Density-matrix bounds for NTe as its bond stretches, (7e, 6o)

The bond length is set to r = 1.6, 1.89, 2.3, 2.7, 3.2, 3.8 and 4.7 Å. At each point H is the Coulomb Hamiltonian of 7 electrons in the 6 natural orbitals of a ²B₂ CASSCF/def2-SVP (core potential on Te) solution, with 12 inner orbitals (7 a₁, 1 a₂, 2 b₁, 2 b₂) kept full. This finite model is defined by its integrals in double precision, and its lower bounds say nothing about the continuum.

Orbitals at 1.89 Å (C2v labels; main atomic weights):
1 (b₂): π; Te 5p 76%, N 2p 23%
2 (a₁): σ; N 2p 58%, Te 5p 38%
3 (b₁): π; Te 5p 54%, N 2p 45%
4 (b₂): π*; N 2p 76%, Te 5p 23%
5 (b₁): π*; N 2p 55%, Te 5p 45%
6 (a₁): σ*; Te 5p 50%, N 2p 32%

E(r) is H's lowest doublet eigenvalue, in millihartree (mEh) from −321.256 hartree. The correlation energy will mean its depth below Φ, the high-spin determinant of these orbitals with most weight in that state. How do the lower bounds hold up along this path, and what do they prove about its shape?

Energy bounds are rounded outwards (lower ones down, upper ones up). The gaps and percentages that follow come from the printed numbers, and are rounded up where marked ≤.

⟨H⟩ is linear in the one- and two-electron density matrices (the moments), so its minimum under conditions that every state obeys is a lower bound, here certified in interval arithmetic. The minimizing moments are called the optimum. With annihilators a, occupations n = a†a and their total N, ⟨B†B⟩ ≥ 0 for any linear combination B of monomials aa (D), a†a† (Q) or a†a (G). For aaa (T1) or a†aa (T2), the three-electron terms cancel in ⟨B†B + BB†⟩ ≥ 0. With S_z = S = 1/2, the sum rules are ⟨X(N↑ − 4)⟩ = ⟨X(N↓ − 3)⟩ = ⟨XS₊⟩ = 0 for X = 1 or a†a.

Full CI gives the trial state Ψ (²B₂), which is numerically exact, so the gaps below are the lower bounds' own slack.
r | natural occupations | weight of Φ | correlation energy | E ≤
1.6 Å | 1.97 1.97 1.91 1.03 0.09 0.03 | 0.92 | 91.4 | −35.050
1.89 Å | 1.96 1.94 1.82 1.04 0.18 0.06 | 0.86 | 120 | −119.963
2.3 Å | 1.98 1.84 1.52 1.02 0.48 0.16 | 0.63 | 172 | −98.26
2.7 Å | 2.00 1.58 1.21 1.00 0.79 0.42 | 0.37 | 251 | −78.288
3.2 Å | 2.00 1.29 1.07 1.00 0.93 0.71 | 0.21 | 343 | −72.087
3.8 Å | 2.00 1.12 1.02 1.00 0.98 0.88 | 0.16 | 418 | −70.726
4.7 Å | 2.00 1.03 1.00 1.00 1.00 0.97 | 0.13 | 478 | −70.294
At 2.7 Å, 3.2 Å, 3.8 Å and 4.7 Å, Φ is a poor reference. It may lie well above the Hartree–Fock determinant, which would make the relative gaps there look smaller.

Lower bounds, with each gap as a share of the correlation energy:
r | DQ | DQG | DQG+T1 | DQG+T1+T2
1.6 Å | −387 (385%) | −39.42 (4.8%) | −37.94 (3.2%) | −35.436 (0.42%)
1.89 Å | −619 (416%) | −127.84 (6.6%) | −124.93 (4.1%) | −120.945 (0.82%)
2.3 Å | −811 (414%) | −111.20 (7.5%) | −105.12 (4.0%) | −100.32 (1.2%)
2.7 Å | −947 (346%) | −86.54 (3.3%) | −82.10 (1.5%) | −79.162 (0.35%)
3.2 Å | −1058 (287%) | −74.59 (0.73%) | −72.588 (0.15%) | −72.187 (0.029%)
3.8 Å | −1144 (257%) | −71.157 (0.10%) | −70.756 (0.0072%) | −70.732 (0.0014%)
4.7 Å | −1233 (243%) | −70.322 (0.0059%) | −70.296 (≤ 0.00042%) | −70.295 (≤ 0.00021%)
mean seconds | 0.1 | 0.2 | 0.4 | 1.7

Next is the DQG optimum, uncertified. An eigenvalue is the least value of a condition's mean square over B with coefficients of norm 1 (– if above −10⁻⁵). At 1.89 Å, 2.3 Å, 2.7 Å and 3.2 Å another doublet is so close that the optimum may resemble a mixture of states.
r | DQG gap | largest difference from Ψ's occupations | T1 eigenvalue | T2 eigenvalue | gap closed by T1
1.6 Å | 4.37 | 0.017 | −0.0051 | −0.0075 | 34%
1.89 Å | 7.877 | 0.085 | −0.013 | −0.016 | 37%
2.3 Å | 12.94 | 0.23 | −0.025 | −0.030 | 47%
2.7 Å | 8.252 | 0.37 | −0.033 | −0.048 | 54%
3.2 Å | 2.503 | 0.061 | −0.046 | −0.079 | 80%
3.8 Å | 0.431 | 0.025 | −0.038 | −0.056 | 93%
4.7 Å | 0.028 | 0.0064 | −0.093 | −0.16 | 93%

At 1.89 Å, Ψ has the leading weights |222100⟩ 0.859, |220120⟩ 0.054, |121210⟩ 0.022 (digits are occupations of that point's natural orbitals, in order). The DQG optimum violates T1, for example on orbitals 1 [π] and 4 [π*]. For B = a₄↓a₄↑a₁↓ (braces are anticommutators), {B†, B} = n₁↓n₄↑n₄↓ + (1−n₁↓)(1−n₄↑)(1−n₄↓) = 1 − n₁↓ − n₄↑ − n₄↓ + n₁↓n₄↑ + n₁↓n₄↓ + n₄↑n₄↓ has the mean 0.003 in Ψ, but −0.009 in that optimum. Alone, this inequality gives E ≥ −127.63, closing 2.7% of the gap.

That optimum also violates T2, for example on orbitals 3 [π] and 4, 5 [π*]. For B = a†₄↑a₅↓a₃↓, {B†, B} = n₃↓(1−n₄↑)n₅↓ + (1−n₃↓)n₄↑(1−n₅↓) = n₄↑ − n₃↓n₄↑ + n₃↓n₅↓ − n₄↑n₅↓ has the mean 0.004 in Ψ, but −0.010 in that optimum. Alone, this inequality gives E ≥ −127.69, closing 1.9% of the gap.

At 2.3 Å, where the DQG gap is largest in mEh, Ψ has the leading weights |222100⟩ 0.634, |220120⟩ 0.139, |221110⟩ 0.104. The DQG optimum violates T1, for example on orbitals 1 [Te 5pπ] and 4 [N 2pπ]. For B = a₄↓a₄↑a₁↓, {B†, B} = n₁↓n₄↑n₄↓ + (1−n₁↓)(1−n₄↑)(1−n₄↓) = 1 − n₁↓ − n₄↑ − n₄↓ + n₁↓n₄↑ + n₁↓n₄↓ + n₄↑n₄↓ has the mean 0.002 in Ψ, but −0.022 in that optimum. Alone, this inequality gives E ≥ −110.72, closing 3.7% of the gap.

That optimum also violates T2, for example on orbitals 3 [π], 4 [N 2pπ] and 5 [π*]. For B = a†₄↑a₅↓a₃↓, {B†, B} = n₃↓(1−n₄↑)n₅↓ + (1−n₃↓)n₄↑(1−n₅↓) = n₄↑ − n₃↓n₄↑ + n₃↓n₅↓ − n₄↑n₅↓ has the mean 0.010 in Ψ, but −0.023 in that optimum. Alone, this inequality gives E ≥ −110.99, closing 1.6% of the gap.

One point's lower bound and another's upper bound enclose E(4.7 Å) − E(1.89 Å), which the trial energies put at 49.669.
conditions | at least | at most | width over that
DQG | −70.322 − (−119.963) = 49.641 | −70.294 − (−127.84) = 57.546 | 16%
DQG+T1 | −70.296 − (−119.963) = 49.667 | −70.294 − (−124.93) = 54.636 | 10%
DQG+T1+T2 | −70.295 − (−119.963) = 49.668 | −70.294 − (−120.945) = 50.651 | 2.0%
DQG proves that 1.89 Å is the lowest of these points in this orbital space, whereas DQ cannot rule out 1.6 Å, 2.3 Å, 2.7 Å, 3.2 Å, 3.8 Å or 4.7 Å.